Local energies for the transverse-field Ising model on a triangle with a tail

The bonds ⟨ij⟩ are 1–2, 1–3, 2–3, 3–4. With Pauli matrices, H = Σ J ZᵢZⱼ − Σ h Xᵢ. Enclose the lowest eigenvalue E₀ for
  (a) J = 2; h = 1
  (b) J = 1; h = 4
  (c) J = 1; h = 3

Bounds are rounded outwards (lower ones down, upper ones up). Percentages come from the rounded numbers as printed.

(a) No off-diagonal element is positive, so by Perron–Frobenius some ground state is nonnegative and has every symmetry. Up to the site permutation (1 2), and flipping all spins, the amplitudes (with their weights) are ψ₁ on ↑↑↑↑ (2), ψ₂ on ↓↑↑↑ (4), ψ₃ on ↑↑↓↑ (2), ψ₄ on ↑↑↑↓ (2), ψ₅ on ↓↓↑↑ (2), ψ₆ on ↓↑↓↑ (4). The weight w counts the configurations that share an amplitude. H is symmetric for the squared norm Σ wψ², and ⟨H⟩ = Σ wψ(Hψ)/Σ wψ². On the amplitudes, H acts as
  (Hψ)₁ = 8ψ₁ − 2ψ₂ − ψ₃ − ψ₄
  (Hψ)₂ = −ψ₁ − ψ₅ − 2ψ₆
  (Hψ)₃ = −ψ₁ − 4ψ₃ − ψ₅ − 2ψ₆
  (Hψ)₄ = −ψ₁ + 4ψ₄ − ψ₅ − 2ψ₆
  (Hψ)₅ = −2ψ₂ − ψ₃ − ψ₄
  (Hψ)₆ = −2ψ₂ − ψ₃ − ψ₄ − 4ψ₆
The row sums are 4, −4, −8, 0, −4, −8, so E₀ ≥ −8 (Gershgorin).

For any positive ψ, the lowest level is a weighted average of the entry-by-entry ratios Hψ/ψ, as the overlap of ψ with that nonnegative ground state shows. So the least ratio is a lower bound (Barta), while ⟨H⟩ is an upper bound. ψ = (1, 2, 6, 2, 2, 5) gives Hψ = (−4, −13, −37, −5, −12, −32), with ratios of about −4, −6.5, −6.17, −2.5, −6, −6.4. The least gives E₀ ≥ −13/2 = −6.5, and ⟨H⟩ = (−8 − 104 − 444 − 20 − 48 − 640)/(2 + 16 + 72 + 8 + 8 + 100) = −632/103 ≤ −6.1359.

ψ = (3, 7, 18, 4, 6, 16) gives Hψ = (−12, −41, −113, −25, −36, −100), with ratios of about −4, −5.86, −6.28, −6.25, −6, −6.25. The least gives E₀ ≥ −113/18 ≥ −6.2778, and ⟨H⟩ = (−72 − 1148 − 4068 − 200 − 432 − 6400)/(18 + 196 + 648 + 32 + 72 + 1024) = −1232/199 ≤ −6.1909.

ψ = (10, 26, 73, 16, 23, 64) gives Hψ = (−61, −161, −453, −97, −141, −397), with ratios of about −6.1, −6.19, −6.21, −6.06, −6.13, −6.20. The least gives E₀ ≥ −453/73 ≥ −6.2055, and ⟨H⟩ = (−1220 − 16744 − 66138 − 3104 − 6486 − 101632)/(200 + 2704 + 10658 + 512 + 1058 + 16384) ≤ −6.1976.

Hence −6.2055 ≤ E₀ ≤ −6.1976, a gap of 0.36% of the trial energy's depth below the best unsymmetrized configuration (at −4). Numerically (uncertified) E₀ ≈ −6.19769, so the lower bound has 99% of the slack.

(b) Now
  (Hψ)₁ = 4ψ₁ − 8ψ₂ − 4ψ₃ − 4ψ₄
  (Hψ)₂ = −4ψ₁ − 4ψ₅ − 8ψ₆
  (Hψ)₃ = −4ψ₁ − 2ψ₃ − 4ψ₅ − 8ψ₆
  (Hψ)₄ = −4ψ₁ + 2ψ₄ − 4ψ₅ − 8ψ₆
  (Hψ)₅ = −8ψ₂ − 4ψ₃ − 4ψ₄
  (Hψ)₆ = −8ψ₂ − 4ψ₃ − 4ψ₄ − 2ψ₆
The row sums are −12, −16, −18, −14, −16, −18, so E₀ ≥ −18.

ψ = (4, 5, 6, 5, 5, 6) gives Hψ = (−68, −84, −96, −74, −84, −96), with ratios −17, −16.8, −16, −14.8, −16.8, −16. The least gives E₀ ≥ −17, and ⟨H⟩ = (−544 − 1680 − 1152 − 740 − 840 − 2304)/(32 + 100 + 72 + 50 + 50 + 144) = −1815/112 ≤ −16.2053.

ψ = (12, 15, 17, 14, 15, 17) gives Hψ = (−196, −244, −278, −216, −244, −278), with ratios of about −16.33, −16.27, −16.35, −15.43, −16.27, −16.35. The least gives E₀ ≥ −278/17 ≥ −16.3530, and ⟨H⟩ = (−4704 − 14640 − 9452 − 6048 − 7320 − 18904)/(288 + 900 + 578 + 392 + 450 + 1156) ≤ −16.2242.

ψ = (60, 75, 86, 67, 75, 85) gives Hψ = (−972, −1220, −1392, −1086, −1212, −1382), with ratios of about −16.2, −16.27, −16.19, −16.21, −16.16, −16.26. The least gives E₀ ≥ −244/15 ≥ −16.2667, and ⟨H⟩ = (−116640 − 366000 − 239424 − 145524 − 181800 − 469880)/(7200 + 22500 + 14792 + 8978 + 11250 + 28900) ≤ −16.2280.

Hence −16.2667 ≤ E₀ ≤ −16.2280, a gap of 0.27% of the trial energy's depth below the best unsymmetrized configuration (at −2). Numerically E₀ ≈ −16.2281, so the lower bound has over 99% of the slack.

(c) Now
  (Hψ)₁ = 4ψ₁ − 6ψ₂ − 3ψ₃ − 3ψ₄
  (Hψ)₂ = −3ψ₁ − 3ψ₅ − 6ψ₆
  (Hψ)₃ = −3ψ₁ − 2ψ₃ − 3ψ₅ − 6ψ₆
  (Hψ)₄ = −3ψ₁ + 2ψ₄ − 3ψ₅ − 6ψ₆
  (Hψ)₅ = −6ψ₂ − 3ψ₃ − 3ψ₄
  (Hψ)₆ = −6ψ₂ − 3ψ₃ − 3ψ₄ − 2ψ₆
The row sums are −8, −12, −14, −10, −12, −14, so E₀ ≥ −14.

ψ = (4, 5, 6, 5, 5, 6) gives Hψ = (−47, −63, −75, −53, −63, −75), with ratios −11.75, −12.6, −12.5, −10.6, −12.6, −12.5. The least gives E₀ ≥ −63/5 = −12.6, and ⟨H⟩ = (−376 − 1260 − 900 − 530 − 630 − 1800)/(32 + 100 + 72 + 50 + 50 + 144) = −687/56 ≤ −12.2678.

ψ = (12, 16, 19, 14, 16, 19) gives Hψ = (−147, −198, −236, −170, −195, −233), with ratios of about −12.25, −12.375, −12.42, −12.14, −12.19, −12.26. The least gives E₀ ≥ −236/19 ≥ −12.4211, and ⟨H⟩ = (−3528 − 12672 − 8968 − 4760 − 6240 − 17708)/(288 + 1024 + 722 + 392 + 512 + 1444) ≤ −12.2948.

ψ = (50, 67, 80, 58, 67, 79) gives Hψ = (−616, −825, −985, −709, −816, −974), with ratios of about −12.32, −12.31, −12.31, −12.22, −12.18, −12.33. The least gives E₀ ≥ −974/79 ≥ −12.3292, and ⟨H⟩ = (−61600 − 221100 − 157600 − 82244 − 109344 − 307784)/(5000 + 17956 + 12800 + 6728 + 8978 + 24964) ≤ −12.2951.

Hence −12.3292 ≤ E₀ ≤ −12.2951, a gap of 0.33% of the trial energy's depth below the best unsymmetrized configuration (at −2). Numerically E₀ ≈ −12.2954, so the lower bound has over 99% of the slack.